A particle on a graph of six sites and seven bonds with four leads

A particle hops with amplitude −1 along the bonds 1–2, 1–3, 2–4, 3–5, 3–6, 4–5, 4–6, and along semi-infinite chains: one at site 1, two at site 2 and one at site 4. The graph's sites have energies ε, and the chains' sites 0. Is the bottom of the spectrum, E₀, a bound state below the band edge −2?
  (a) ε = (−1, −1, 0, 0, 0, −1)
  (b) ε = (1, 0, 1, 0, −1, −1)
  (c) ε = (0, 0, 0, 0, 0, 0)
  (d) ε = (0, 3, 1, 1, 1, 0)

Bounds are rounded outwards (lower ones down, upper ones up). Percentages come from the rounded numbers as printed.

(a) No hopping is positive, so for any positive ψ, H minus the ratios Hψ/ψ is a sum of squares. The least ratio is therefore a lower bound, even if ψ is not normalizable. Let ψ change by a factor x with each step out along a chain, where the ratio is then −x − 1/x. With x = 4/11 and ψ = (20, 24, 13, 16, 9, 13), Hψ on the graph is
  −20 − 24 − 13 − 80/11 = −707/11, −24 − 20 − 16 − 192/11 = −852/11, −20 − 9 − 13 = −42, −24 − 9 − 13 − 64/11 = −570/11, −13 − 16 = −29, −13 − 13 − 16 = −42
The least ratio is −285/88 there and −137/44 outside, so E₀ ≥ −285/88 ≥ −3.2387.

For an upper bound, take x = 1/3 and ψ = (6, 7, 4, 5, 3, 4). A chain at site i has the amplitudes ψᵢx, ψᵢx², …, which add ψᵢ²x²/(1 − x²) to the squared norm and −2ψᵢ²x/(1 − x²) to the energy. Over the chains Σψᵢ² = 159, so ⟨H⟩ = [−2(42 + 24 + 35 + 12 + 16 + 15 + 20) − 36 − 49 − 16 − 159·(3/4)]/[151 + 159·(1/8)] = −4386/1367 ≤ −3.2084. As that is below −2, the particle binds.

Hence −3.2387 ≤ E₀ ≤ −3.2084, a gap of 2.5% of the trial state's binding energy (3.2084 − 2 = 1.2084). Numerically (uncertified) E₀ ≈ −3.2108, so the lower bound has 92% of the slack.

(b) With x = 5/12 and ψ = (10, 19, 15, 27, 23, 23), Hψ is
  10 − 19 − 15 − 25/6 = −169/6, −10 − 27 − 95/6 = −317/6, 15 − 10 − 23 − 23 = −41, −19 − 23 − 23 − 45/4 = −305/4, −23 − 15 − 27 = −65, −23 − 15 − 27 = −65
The least ratio is −65/23 there and −169/60 outside, so E₀ ≥ −65/23 ≥ −2.8261.

For an upper bound, take x = 2/5 and ψ = (2, 4, 3, 6, 5, 5). Over the chains Σψᵢ² = 72, so ⟨H⟩ = [−2(8 + 6 + 24 + 15 + 15 + 30 + 30) + 4 + 9 − 25 − 25 − 72·(20/21)]/[115 + 72·(4/21)] = −2531/901 ≤ −2.8091. As that is below −2, the particle binds.

Hence −2.8261 ≤ E₀ ≤ −2.8091, a gap of 2.1% of the trial state's binding energy (2.8091 − 2 = 0.8091). Numerically E₀ ≈ −2.8110, so the lower bound has 89% of the slack.

(c) With x = 4/9 and ψ = (22, 28, 22, 29, 19, 19), Hψ is
  −28 − 22 − 88/9 = −538/9, −22 − 29 − 224/9 = −683/9, −22 − 19 − 19 = −60, −28 − 19 − 19 − 116/9 = −710/9, −22 − 29 = −51, −22 − 29 = −51
The least ratio is −30/11 there and −97/36 outside, so E₀ ≥ −30/11 ≥ −2.7273.

For an upper bound, take x = 3/7 and ψ = (6, 8, 6, 8, 5, 5). Over the chains Σψᵢ² = 228, so ⟨H⟩ = [−2(48 + 36 + 64 + 30 + 30 + 40 + 40) − 228·(21/20)]/[250 + 228·(9/40)] = −8154/3013 ≤ −2.7062. As that is below −2, the particle binds.

Hence −2.7273 ≤ E₀ ≤ −2.7062, a gap of 3.0% of the trial state's binding energy (2.7062 − 2 = 0.7062). Numerically E₀ ≈ −2.7078, so the lower bound has 92% of the slack.

(d) With x = 7/9 and ψ = (29, 15, 22, 23, 15, 22), Hψ is
  −15 − 22 − 203/9 = −536/9, 45 − 29 − 23 − 70/3 = −91/3, 22 − 29 − 15 − 22 = −44, 23 − 15 − 15 − 22 − 161/9 = −422/9, 15 − 22 − 23 = −30, −22 − 23 = −45
The least ratio is −536/261 there and −130/63 outside, so E₀ ≥ −130/63 ≥ −2.0635.

For an upper bound, take x = 4/5 and ψ = (4, 2, 3, 3, 2, 3). Over the chains Σψᵢ² = 33, so ⟨H⟩ = [−2(8 + 12 + 6 + 6 + 9 + 6 + 9) + 12 + 9 + 9 + 4 − 33·(40/9)]/[51 + 33·(16/9)] = −674/329 ≤ −2.0486. As that is below −2, the particle binds.

Hence −2.0635 ≤ E₀ ≤ −2.0486, a gap of 31% of the trial state's binding energy (2.0486 − 2 = 0.0486). Numerically E₀ ≈ −2.0491, so the lower bound has 97% of the slack.